How low can the lattice energy of rigid-ion Ga₂Si₂O₇ be, over all crystal structures?

Ions are modelled as classical hard spheres with central point charges: Ga³⁺ of radius 0.6 Å, Si⁴⁺ of radius 0.35 Å and O²⁻ of radius 1.4 Å. Two ions that don't overlap have the energy Z_i Z_j/r, with r in Å, so the unit is e²/(4πε₀ Å), about 14.4 eV. The radii only define a model, which needn't reproduce a real compound. Bound E₀, the infimum of the Ewald energy per formula unit over all periodic arrangements with the composition Ga₂Si₂O₇, at any density and with any cell.

Bounds are rounded outwards (lower ones down, upper ones up), and the separate crystals' energies up. Gaps come from the printed bounds, as does the final percentage saved, which is rounded up.

Onsager spreads each charge over its ion's surface. By Newton's theorem no pair energy changes, and the total with the self-energies Z²/(2R) is a nonnegative field energy. So E₀ ≥ −(18/0.6 + 32/0.35 + 28/1.4)/2 ≈ −(30 + 91.4286 + 20)/2 ≥ −70.8. Shells of like sign may overlap, since that only lowers their repulsion. So the cations' shells can grow by δ if the anions' shrink by δ. The best δ solves 18/(0.6 + δ)² + 32/(0.35 + δ)² = 28/(1.4 − δ)², and δ = 0.62 gives E₀ ≥ −(18/1.22 + 32/0.97 + 28/0.78)/2 ≈ −(14.7541 + 32.9897 + 35.8974)/2 ≥ −41.83.

The contact distances are Ga–Ga 1.2, Ga–Si 0.95, Ga–O 2, Si–Si 0.7, Si–O 1.75, O–O 2.8, and the radius ratios are 0.43 and 0.25. Each structure type (or its antitype) below has its free parameters tuned within a range and is shrunk until ions touch. Only the nearest shells are listed.
type | O around Ga | O around Si | touching, to 0.5% | volume (Å³) | E, at most
pyrochlore | 2 at 2.29, 6 at 2.72 | 6 at 1.98, 6 at 3.80 | O–O | 148 | −29.72
The first is Fd-3m (origin choice 1) with a = 10.57, Ga at (5/8, 5/8, 5/8), Si at (1/8, 1/8, 1/8), O at (0.188, 0, 0) and (1/2, 1/2, 1/2). Separate crystals, Ga₂O₃ (corundum type, −12.260) + 2 SiO₂ (ideal cristobalite type, −10.179 each), give −32.61, which is lower.
The pyrochlore type lies 12.11 above the better smearing bound. No shells overlap in it, so all of that is field energy.

More generally, replace each pair energy by a smooth h_ij(r) that is no larger beyond contact. If the matrix of Fourier transforms ĥ_ij(k) is positive semidefinite, the sum of h over all pairs and self-pairs is a sum of squares over k, so E₀ ≥ −[2h_GaGa(0) + 2h_SiSi(0) + 7h_OO(0)]/2. A semidefinite program takes h_ij as a Gaussian-smoothed pair energy plus a polynomial in r² times a Gaussian, and interval arithmetic verifies it. Its dual is the relaxed optimum, a set of neighbour shells (uncertified, and counted only above 0.02 neighbours) that no crystal need have. Gaps are relative to the best lattice energy found.
method | O touching Ga | O touching Si | h_GaGa(0), h_SiSi(0), h_OO(0) | lower bound | gap | seconds (per Gaussian width)
ionic radii | – | – | 15.000, 45.714, 2.857 | −70.8 | 117% | –
shifted radii | – | – | 7.3770, 16.4948, 5.1282 | −41.83 | 28% | –
degree 3 | 4.53 | 6.56 | 5.547, 11.670, 5.123 | −35.15 | 7.8% | 0.6
degree 7 | 4.29 | 5.9 | 5.524, 11.570, 4.891 | −34.22 | 4.9% | 1.0
degree 15 | 4.26 | 5.83 | 5.526, 11.584, 4.866 | −34.15 | 4.7% | 2.2
Degree 23 gave no better verified bound. So −34.15 ≤ E₀ ≤ −32.61.

nearest shells | relaxed optimum | pyrochlore type
Ga around Ga | 4.83 at 3.64, 3.09 at 4.46 | 6 at 3.74, 12 at 6.47
Si around Ga | 3.86 at 3.41, 0.091 at 4.18 | 6 at 3.74, 6 at 5.28
O around Ga | 4.26 at 2.00, 14.2 at 3.85 | 2 at 2.29, 6 at 2.72
Si around Si | 7.58 at 3.19, 4.12 at 3.90 | 6 at 3.74, 12 at 6.47
O around Si | 5.83 at 1.75, 22.9 at 3.60 | 6 at 1.98, 6 at 3.80
O around O | 12.5 at 2.80, 12.3 at 4.27 | 6.86 at 2.80–2.81, 1.71 at 3.30
Without the hard cores between like charges, the bound falls to −37.41, and the optimum has O–O pairs at 2.06.

So forming Ga₂Si₂O₇ from the separate crystals above can save at most 4.8% of their lattice energy.